Sturmian bounds for HeH₄⁵⁺ as an uneven chain

Nuclei 1–5, of charges 2, 1, 1, 1, 1, are fixed on the z axis at 0, 0.75, 1.25, 2 and 3. An electron in ℝ³, at distances r₁, …, r₅ from them, has H = −½Δ − 2/r₁ − 1/r₂ − 1/r₃ − 1/r₄ − 1/r₅ in atomic units. We enclose its ground energy E.

Bounds are rounded outwards (lower ones down, upper ones up), and the ratios Mv/v up for E's lower bound and down for its upper one. Gaps and percentages of −E come from the printed bounds.

The point group is C∞v, and no two sites are equivalent. The table gives the distances Rᵢⱼ, the potential of the other charges Zⱼ, and ⟨H⟩ (rounded up) in each nucleus's own 1s orbital. Distances, overlaps and matrices are shown rounded, but used unrounded.
site | to 1 | to 2 | to 3 | to 4 | to 5 | Σ Zⱼ/Rᵢⱼ | 1s energy
1 | 0 | 0.75 | 1.25 | 2 | 3 | 2.97 | −4.78
2 | 0.75 | 0 | 0.5 | 1.25 | 2.25 | 5.91 | −4.10
3 | 1.25 | 0.5 | 0 | 0.75 | 1.75 | 5.50 | −4.03
4 | 2 | 1.25 | 0.75 | 0 | 1 | 4.13 | −3.63
5 | 3 | 2.25 | 1.75 | 1 | 0 | 2.68 | −2.84
Site 1 gives E ≤ −4.78, and merging all 6 units of charge gives E ≥ −18.

In the inner product of −½Δ + k²/2, k/rᵢ = Σₙ Pᵢₙ/n, where Pᵢₙ projects on the n² Sturmians of shell n about site i (hydrogen orbitals, all with exponent k). So H ≥ −k²/2 exactly when K = Σ ZᵢPᵢₙ/n is at most k (Birman–Schwinger). Past shell N, replacing 1/n by 1/(N+1) raises K and gives a lower bound on E, while replacing it by 0 gives an upper bound. As Σₙ Pᵢₙ = 1, either leaves a finite matrix.

For N = 1, K ≤ 3 + ½Σ ZᵢPᵢ₁, and that sum's nonzero eigenvalues are those of Mᵢⱼ = S(Rᵢⱼ)Zⱼ, with the overlap S(R) = (1+kR)e^(−kR). For a positive v, the top one lies between the least and greatest (Mv)ᵢ/vᵢ (Collatz–Wielandt). At k = 4.1, S(0.5) = 0.393, S(0.75) = 0.188, S(1) = 0.085, S(1.25) = 0.036, S(1.75) = 0.0063, S(2) = 0.0025, S(2.25) = 0.0010 and the rest are under 0.0005. Here are M and a v:
M | 1 | 2 | 3 | 4 | 5 | v | Mv/v
1 | 2 | 0.188 | 0.036 | 0.003 | <0.001 | 2 | 2.114
2 | 0.376 | 1 | 0.393 | 0.036 | 0.001 | 1 | 2.183
3 | 0.073 | 0.393 | 1 | 0.188 | 0.006 | 1 | 1.733
4 | 0.005 | 0.036 | 0.188 | 1 | 0.085 | 1 | 1.320
5 | <0.001 | 0.001 | 0.006 | 0.085 | 1 | 1 | 1.093
So K ≤ 3 + 2.183/2 ≤ 4.1, and E ≥ −8.405.
For the upper bound, K ≥ Σ ZᵢPᵢ₁. At k = 2.5, S(0.5) = 0.645, S(0.75) = 0.441, S(1) = 0.287, S(1.25) = 0.181, S(1.75) = 0.068, S(2) = 0.040, S(2.25) = 0.024 and S(3) = 0.0047. Here are M and a v:
M | 1 | 2 | 3 | 4 | 5 | v | Mv/v
1 | 2 | 0.441 | 0.181 | 0.040 | 0.005 | 6 | 2.501
2 | 0.882 | 1 | 0.645 | 0.181 | 0.024 | 5 | 2.646
3 | 0.362 | 0.645 | 1 | 0.441 | 0.068 | 4 | 2.569
4 | 0.081 | 0.181 | 0.441 | 1 | 0.287 | 2 | 2.577
5 | 0.009 | 0.024 | 0.068 | 0.287 | 1 | 0 | –
So K reaches 2.501 ≥ 2.5, and E ≤ −3.125.

More shells, with k tuned, give these bounds in interval arithmetic. Only functions invariant under C∞v are needed, as the ground state is positive.
N | functions | tail 6/(N+1) | lower | upper | gap/(−E) | time
1 | 5 | 3 | −8.20 | −3.21 | 92% | 80 ms
2 | 15 | 2 | −6.29 | −4.21 | 38% | 50 ms
3 | 30 | 3/2 | −5.78 | −4.81 | 18% | 50 ms
4 | 50 | 6/5 | −5.59 | −5.09 | 9.2% | 50 ms
6 | 105 | 6/7 | −5.49 | −5.33 | 2.9% | 70 ms
8 | 180 | 2/3 | −5.457 | −5.398 | 1.1% | 0.1 s
12 | 390 | 6/13 | −5.444 | −5.426 | 0.33% | 0.3 s
16 | 680 | 6/17 | −5.4405 | −5.4327 | 0.14% | 0.8 s
20 | 1050 | 2/7 | −5.4393 | −5.4348 | 0.083% | 1.7 s
From N = 12 to 20 the gap falls like N^−2.7. The upper bound passes site 1's −4.78 by N = 3. An uncertified Ritz calculation in 260 Gaussians gives −5.4375.

A cut only misprices the weight beyond it. Here, uncertified, are the N = 20 trial state's weights ⟨Pᵢₙ⟩ in percent, the Gaussians' ⟨1/rᵢ⟩ = −∂E/∂Zᵢ, and the same derivative of the N = 2 lower bound.
site | n=1 | 2 | 3 | 4 | 5 | 6 | 7 | n>7 | ⟨1/rᵢ⟩ | at N=2
1 | 47.1 | 28.6 | 16.0 | 5.1 | 1.6 | 0.6 | 0.3 | 0.7 | 1.59 | 2.58
2 | 59.5 | 28.3 | 9.0 | 0.6 | 0.9 | 0.5 | 0.3 | 0.9 | 1.78 | 1.87
3 | 36.5 | 33.4 | 19.0 | 4.7 | 2.4 | 1.1 | 0.7 | 2.2 | 1.42 | 1.38
4 | 6.6 | 18.3 | 28.9 | 22.4 | 10.5 | 4.4 | 2.6 | 6.3 | 0.802 | 1.03
5 | 0.2 | 1.6 | 7.1 | 17.2 | 23.7 | 19.3 | 10.5 | 20.4 | 0.440 | 0.982
So ⟨−½Δ⟩ ≈ −5.438 + 2×1.59 + 1.78 + 1.42 + 0.802 + 0.440 ≈ 2.2. Cutting only some sites from 16 shells to 2 drops the lower bound from −5.441 to −5.819 for {5} (7.0% of −E), −5.610 for {4} (3.1%), −5.499 for {1} (1.1%), −5.486 for {3} (0.83%) and −5.456 for {2} (0.28%).

Changing the charge of {1}, at N = 16:
charge | E
0.5 | [−3.8142, −3.8123]
1 | [−4.2427, −4.2406]
1.5 | [−4.7598, −4.7565]
2 | [−5.4405, −5.4327]
2.5 | [−6.389, −6.367]
3 | [−7.656, −7.610]
E is concave in it, with slope −⟨1/r₁⟩. So the chords from 2 to 1.5 and 2.5 prove 1.3 ≤ ⟨1/r₁⟩ ≤ 1.92.